A ground-state bootstrap for a spin-½ chain with XYY, YYX and XZ terms

Each site n ∈ ℤ has a spin ½, with Pauli matrices Xₙ, Yₙ, Zₙ, and

H = Σₙ [−XₙYₙ₊₁Yₙ₊₂ − 2 YₙYₙ₊₁Xₙ₊₂ − 0.5 XₙZₙ₊₁].

Without a trial state, bound ⟨YₙYₙ₊₁Xₙ₊₂⟩ and the energy per site, e, in every translation-invariant ground state.

Bounds are rounded outwards (lower ones down, upper ones up). Widths and percentages come from the printed bounds.

A ground state is stationary and no local operator A can lower its energy, so ⟨[H, A]⟩ = 0 and ⟨A†[H, A]⟩ ≥ 0. Here

[H, Xₙ] = 2i(−0.5Xₙ₋₁Yₙ + Xₙ₋₂Yₙ₋₁Zₙ + Xₙ₋₁ZₙYₙ₊₁ + 2Yₙ₋₁ZₙXₙ₊₁ + 2ZₙYₙ₊₁Xₙ₊₂),
[H, Yₙ] = 2i(0.5Xₙ₋₁Xₙ − 0.5ZₙZₙ₊₁ − 2Yₙ₋₂Yₙ₋₁Zₙ − ZₙYₙ₊₁Yₙ₊₂),
[H, Zₙ] = 2i(0.5YₙZₙ₊₁ − Xₙ₋₂Yₙ₋₁Xₙ + 2Yₙ₋₂Yₙ₋₁Yₙ − Xₙ₋₁XₙYₙ₊₁ − 2Yₙ₋₁XₙXₙ₊₁ − 2XₙYₙ₊₁Xₙ₊₂ + YₙYₙ₊₁Yₙ₊₂).

A semidefinite program over locally translation-invariant density matrices on four spins gives only ⟨YₙYₙ₊₁Xₙ₊₂⟩ ≥ −0.708. Each line adds one equation, or the real part of one inequality, rescaled and with its strings translated to the origin. It was picked for its gain and brevity, from up to 12 violated ones tried at that step. Its value at the previous optimum and the program's new bound follow.
- A = Y₁Z₂: ⟨3X₁Z₂ + 4X₁Y₂Y₃ + 16Y₁Y₂X₃⟩ ≥ 0 (was −11.31), and now ⟨YₙYₙ₊₁Xₙ₊₂⟩ ≥ −0.234.
- A = X₁ + 2iY₁X₂: ⟨5X₁Z₂ − 4X₁X₃ − 8X₁X₂Z₃ + 12X₁Y₂Y₃ − 16X₁Z₂X₃ + 56Y₁Y₂X₃⟩ ≥ 0 (was −11.93), and now ⟨YₙYₙ₊₁Xₙ₊₂⟩ ≥ −0.208.
- A = Y₁ − Y₁X₂ + 2iZ₁X₂: ⟨3X₁Z₂ + 16Y₁Y₂ + 12X₁Y₂Y₃ − 2X₁Z₂X₃ + 64Y₁Y₂X₃ − 16Y₁Y₂X₄ + 16X₁Y₂Y₃X₄ − 8Y₁Y₂X₃X₄⟩ ≥ 0 (was −18.72), and now ⟨YₙYₙ₊₁Xₙ₊₂⟩ ≥ −0.197.
- A = X₁ − 3Z₁X₂: ⟨X₁Z₂ + 12Z₁X₂ + 6X₁Z₃ + 3X₁X₂X₃ + 22X₁Y₂Y₃ + 116Y₁Y₂X₃ + 12Y₁Y₂Z₃X₄ − 12Y₁Z₂Y₃X₄⟩ ≥ 0 (was −19.39), and now ⟨YₙYₙ₊₁Xₙ₊₂⟩ ≥ −0.190.

Starting afresh from e ≤ 2.161:
- A = Z₁: ⟨X₁Z₂ + 6X₁Y₂Y₃ + 12Y₁Y₂X₃⟩ ≥ 0 (was −12.64), and now e ≤ 0.236.
- A = 2Y₂ − iX₁X₂ − X₁Y₂: ⟨2X₁ − 4Z₁ + 13X₁Z₂ − 4X₁X₂Z₃ + 18X₁Y₂Y₃ + 2X₁Z₂Z₃ + 28Y₁Y₂X₃ + 16Y₁Z₂Y₃ − 8X₁X₂Y₃Y₄ + 4X₁Y₂Y₃Z₄⟩ ≥ 4 (was −9.83), and now e ≤ 0.180.
- A = X₂ + 2iY₂ + iX₁Y₂: ⟨2X₁ − 2Z₁ − 6X₁Z₂ − 2X₁X₂Z₃ − 9X₁Y₂Y₃ + 2X₁Z₂X₃ − 14Y₁Y₂X₃ + 4Z₁X₂X₃ − 4X₁X₂Y₃Y₄⟩ ≤ −1 (was 5.61), and now e ≤ 0.113.
No short condition was found that clearly improves ⟨YₙYₙ₊₁Xₙ₊₂⟩ ≤ 0.708.

The state may be averaged over complex conjugation and over the Pauli strings that commute with H, which settles many equations. With the remaining ones that fit the window (for single strings A within it), and the inequalities of all A on k adjacent spins, the bounds are as follows. Widths are those of e, relative to the estimate |e| ≈ 1.71827 from the trial state below.

spins | k | equations | ⟨YₙYₙ₊₁Xₙ₊₂⟩ | e | width / |e| | time
3 | 1 | 1 | −0.507 to 1 | −3.041 to 0.001 | 177% | 0.06 s
4 | 2 | 5 | −0.116 to 0.708 | −2.155 to −0.193 | 114% | 0.1 s
5 | 3 | 22 | 0.258 to 0.578 | −1.846 to −0.834 | 59% | 2 s
6 | 3 | 94 | 0.270 to 0.576 | −1.846 to −0.839 | 59% | 22 s

A matrix-product state of bond dimension 32 has ⟨YₙYₙ₊₁Xₙ₊₂⟩ = 0.4945 and proves e ≤ −1.71827. On five spins:

conditions | ⟨YₙYₙ₊₁Xₙ₊₂⟩
equations only | −0.578 to 0.578
equations, k = 1 | −0.296 to 0.578
equations, k = 2 | −0.095 to 0.578
equations, k = 3 | 0.258 to 0.578
e ≤ −1.71827 only | 0.478 to 0.578
equations, k = 3, e ≤ −1.71827 | 0.482 to 0.577

The interval from commutators, of width 0.320, is 3.2 times wider than the one from the trial energy, of width 0.100. On five spins positivity alone gives e ≥ −1.846, and commutators add nothing to these digits. Without a trial state, the best bounds are 0.270 ≤ ⟨YₙYₙ₊₁Xₙ₊₂⟩ ≤ 0.576 and −1.846 ≤ e ≤ −0.839. They come from the first table's row for six spins. The programs' certificates are not printed.